Four bosons in a double well, in one dimension

Four bosons (ħ = m = 1) move in the continuum on the whole line, in the potential v(x) = −6 exp(−(x + 1.5)²/0.5625) − 6 exp(−(x − 1.5)²/0.5625). They have the Gaussian repulsion w(r) = 0.5 exp(−r²). E is the lowest level, and E′ the second level.

Bounds, including those on v, orbital energies and Onsager's cost, are rounded outwards (lower ones down, upper ones up). Gaps and the percentage recovered come from the printed numbers.

Cutting the line at ±5 with Neumann conditions can only lower E, and v ≥ −0.001 outside. With one, two, three or four particles out there, their repulsion dropped and the rest bounded as below, the energy is at least −11.702 − 0.001 = −11.703, −8.052 − 2 × 0.001 = −8.054, −4.035 − 3 × 0.001 = −4.038 or −4 × 0.001 = −0.004. So a lower bound for |x| < 5 holds on the whole line, up to −11.703.

Inside the cuts, orbitals 1 to 3 have energies of at least −4.035, −4.019, −1.042. Dropping w gives E ≥ −4 × 4.035 = −16.140.

Onsager: w is positive definite, so the four particles with countercharges 1.7 and 1.7 at −1.5 and 1.5 have energy ≥ 0, self-terms included. In place of their repulsion, v gains 1.7w(|x + 1.5|) + 1.7w(|x − 1.5|), at a cost of ½(4 + 1.7² + 1.7²)w(0) + 2.89w(3) ≤ 2.446. The new levels inside the cuts give E ≥ −4 × 3.295 − 2.446 = −15.626, recovering 62% of w's effect (about 0.823).

A preliminary trial state gives E ≤ −15.31. Bazley's inequality w ≥ P[P(w + c)⁻¹P]⁻¹P − c holds for any projection P and shift c > 0. If P keeps the orbital products with energy under the cutoff −15.31 + 6c, all others stay at or above −15.31, and a finite matrix gives the bound. Projected singly, the pairs in the orbitals (1,1,1,1), even or odd under exchange, would trade means for harmonic means:
pair | number | ⟨w⟩ | 1/⟨1/(w + 0.3)⟩ − 0.3
(1,1) even | 6 | 0.197 | 0.115
First order is about −16.140 + 6 × 0.197 ≈ −14.958. The cutoff −13.51 keeps five states and gives −15.364. The best trial state's main configurations in the first eight orbitals have these uncertified weights.
orbitals | energy | in that matrix's lowest state | in the best trial state
(1,1,1,1) | −4 × 4.035 = −16.140 | 0.4459 | 0.4483
(2,2,2,2) | −4 × 4.019 = −16.076 | 0.3065 | 0.3037
(1,1,2,2) | −2 × 4.035 − 2 × 4.019 = −16.108 | 0.2476 | 0.2473
all others | – | under 0.0005 | 0.0007

Rayleigh–Ritz with walls at ±5 gives upper bounds, and gaps are relative to w's effect, 0.823.
c | cutoff | Neumann states | lower | upper | gap | time
0.3 | −13.51 | 5 | −15.364 | −15.312 | 6.3% | 20 ms
0.5 | −12.31 | 13 | −15.349 | −15.312 | 4.5% | 20 ms
1 | −9.31 | 46 | −15.3217 | −15.3159 | 0.70% | 30 ms
2 | −3.31 | 279 | −15.31720 | −15.31665 | 0.067% | 70 ms
3 | 2.69 | 950 | −15.316786 | −15.316728 | 0.0070% | 0.33 s
At the fixed cutoff −3.31, c = 0.1 gives −15.32180, c = 1 gives −15.31766, c = 2 gives −15.31720 and c = 2.2 gives only the omitted states' −3.31 − 6 × 2.2 = −16.51. Altogether −15.316786 ≤ E ≤ −15.316728.

The same method encloses the other states.
state | bound without w (inside the cuts) | main orbitals and weight | lower | upper | minus E
second level | −16.124 | (1,1,1,2), 51% | −14.928580 | −14.928518 | [0.388148, 0.388268]
third level | −16.108 | (2,2,2,2), 56% | −14.925702 | −14.925627 | [0.391026, 0.391159]

Other repulsions give:
w | E | E′ − E
0.05 exp(−r²) | [−16.04037, −16.04035] | [0.05186, 0.05190]
0.125 exp(−r²) | [−15.91435, −15.91429] | [0.10452, 0.10466]
0.25 exp(−r²) | [−15.71313, −15.71295] | [0.19832, 0.19876]
0.75 exp(−r²) | [−14.9248, −14.9236] | [0.5739, 0.5764]